Barta bounds for the 1sσ level of BHe⁶⁺ at R = 0.6

An electron in ℝ³ has H = −½Δ − 5/r_A − 2/r_B in atomic units, with A and B fixed 0.6 apart. With ξ = (r_A+r_B)/0.6 and η = (r_B−r_A)/0.6, 1sσ is f(ξ)g(η), where f has no node and g has no node. We enclose its energy E without any integral.

Bounds are rounded outwards (lower ones down, upper ones up). Gaps come from the printed bounds.

The atomic ψ = exp(−5r_A) has Hψ/ψ = −25/2 − 2/r_B, which has no floor. With both cusps, exp(−5r_A − 2r_B) has Hψ/ψ = −29/2 − 10cos θ, where AB subtends θ at the electron, so −49/2 ≤ E ≤ −9/2.

For E = −(50/9)p², 2r_Ar_B(H−E) acts on fg as the sum of
X = −(ξ²−1)∂² − 2ξ∂ + p²(ξ²−1) − 4.2ξ and Y = −(1−η²)∂² + 2η∂ + p²(1−η²) − 1.8η.
X's lowest eigenvalue α and Y's lowest β grow with p and cancel at 1sσ, so α + β ≥ 0 at some p proves E ≥ −(50/9)p². By Barta's inequality they lie within the ranges of Xf/f and Yg/g for positive trial functions.

From below, take p = 1.705, t = (ξ−1)/(ξ+1) in [0,1), and f = (ξ+1)^(0.24) e^(−1.705ξ)h(t). Then Xf/f has the term (3.41×1.24 − 4.2)ξ ≥ 0.0284, and the rest is −1.0584 − 0.0576t − [t(1−t)²h″ + (1 − 8.34t + 0.52t²)h′]/h. Put h = exp(∫v dt) with v = 0.01. That makes the rest
−1.0684 + 0.0257t − 0.005t² − 0.0001t³,
which runs from −1.0684 at t = 0 to −1.0478 at 1. Adding the ξ term's 0.0284, α ≥ −1.040.
Put g = exp(∫v dη) with v = 1.11 + 0.53η − 0.21η². Then Yg/g = 2.9070 − 1.8η − 2.9070η² − (1−η²)(1.7621 + 0.7566η − 0.1853η² − 0.2226η³ + 0.0441η⁴) + 2η(1.11 + 0.53η − 0.21η²)
= 1.1449 − 0.3366η + 0.1004η² + 0.5592η³ − 0.2294η⁴ − 0.2226η⁵ + 0.0441η⁶,
whose turning and end values are 1.0600 at η = −1, 1.2618 at −0.49, 1.0510 at 0.49, 1.0730 at 0.87 and 1.0600 at 1. So β ≥ 1.050, α + β ≥ 0.01, and E ≥ −(50/9)(1.705)² ≥ −16.16. Here and below, coefficients are shown rounded, but each step and value uses the exact ones.

From above, take p = 1.689, and f = (ξ+1)^(0.243) e^(−1.689ξ)h(t). Then Xf/f has the term (3.378×1.243 − 4.2)ξ ≤ −0.001146, and the rest is −1.0639 − 0.0590t − [t(1−t)²h″ + (1 − 8.27t + 0.514t²)h′]/h. Put h = exp(∫v dt) with v = 0.007. That makes the rest
−1.0709 − 0.0012t − 0.0035t² − (5×10⁻⁵)t³,
which runs from −1.0709 at t = 0 to −1.0756 at 1. Adding the ξ term's −0.001146, α ≤ −1.072.
Put g = exp(∫v dη) with v = 1.199 + 0.35η − 0.121η². Then Yg/g = 2.8527 − 1.8η − 2.8527η² − (1−η²)(1.7876 + 0.5973η − 0.1677η² − 0.0847η³ + 0.0146η⁴) + 2η(1.199 + 0.35η − 0.121η²)
= 1.0651 + 0.0007η − 0.1975η² + 0.44η³ − 0.1823η⁴ − 0.0847η⁵ + 0.0146η⁶,
whose turning and end values are 0.3440 at η = −1, 1.0651 at 0.002, 1.0565 at 0.41, 1.0662 at 0.83 and 1.0560 at 1. So β ≤ 1.067, α + β ≤ −0.005, and E ≤ −(50/9)(1.689)² ≤ −15.848.

At p = 1.705, α's floor −1.040 becomes −1.088 without the coefficient 0.01. At p = 1.705, β's floor 1.050 becomes −1.16 without the coefficient 1.11, 0.00 without the coefficient 0.53 and 0.64 without the coefficient −0.21. Without (ξ+1)^(0.24), Xf/f would fall like −0.79ξ and give no bound.

Tuning p and the polynomials in the two exponents, of the listed degrees in t and η, gives these bounds on E. It starts from a fit to the finite-difference results below. The slack is how far the floors lie under α and β at the true p.
degrees | lower | upper | gap/(−E) | slack under α, β | time
0, 0 | −46.9 | −9.5 | 235% | 0.05, 3 | 3 ms
0, 1 | −24.6 | −15.4 | 58% | 0.05, 1 | 20 ms
1, 2 | −16.66 | −15.76 | 5.6% | 0.0004, 0.2 | 60 ms
1, 3 | −16.04 | −15.87 | 1.1% | 0.0004, 0.02 | 60 ms
2, 4 | −15.937 | −15.922 | 0.094% | 5×10⁻⁶, 0.002 | 50 ms
3, 6 | −15.9320 | −15.9281 | 0.024% | <10⁻⁶, 0.0004 | 90 ms
4, 8 | −15.93023 | −15.93005 | 0.0011% | <10⁻⁶, 2×10⁻⁵ | 90 ms

Finite differences, uncertified, give E ≈ −15.9301 and α = −β ≈ −1.061. At degree 3, the best Yg/g touches its floor at −1.00 (weight 0.04), 0.50 (weight 0.62) and 1.00 (weight 0.34), the weights being the Lagrange multipliers of the search for the highest floor. As a distribution these have ⟨η⟩ = 0.61 and ⟨η²⟩ = 0.54, against the true 0.61 and 0.52.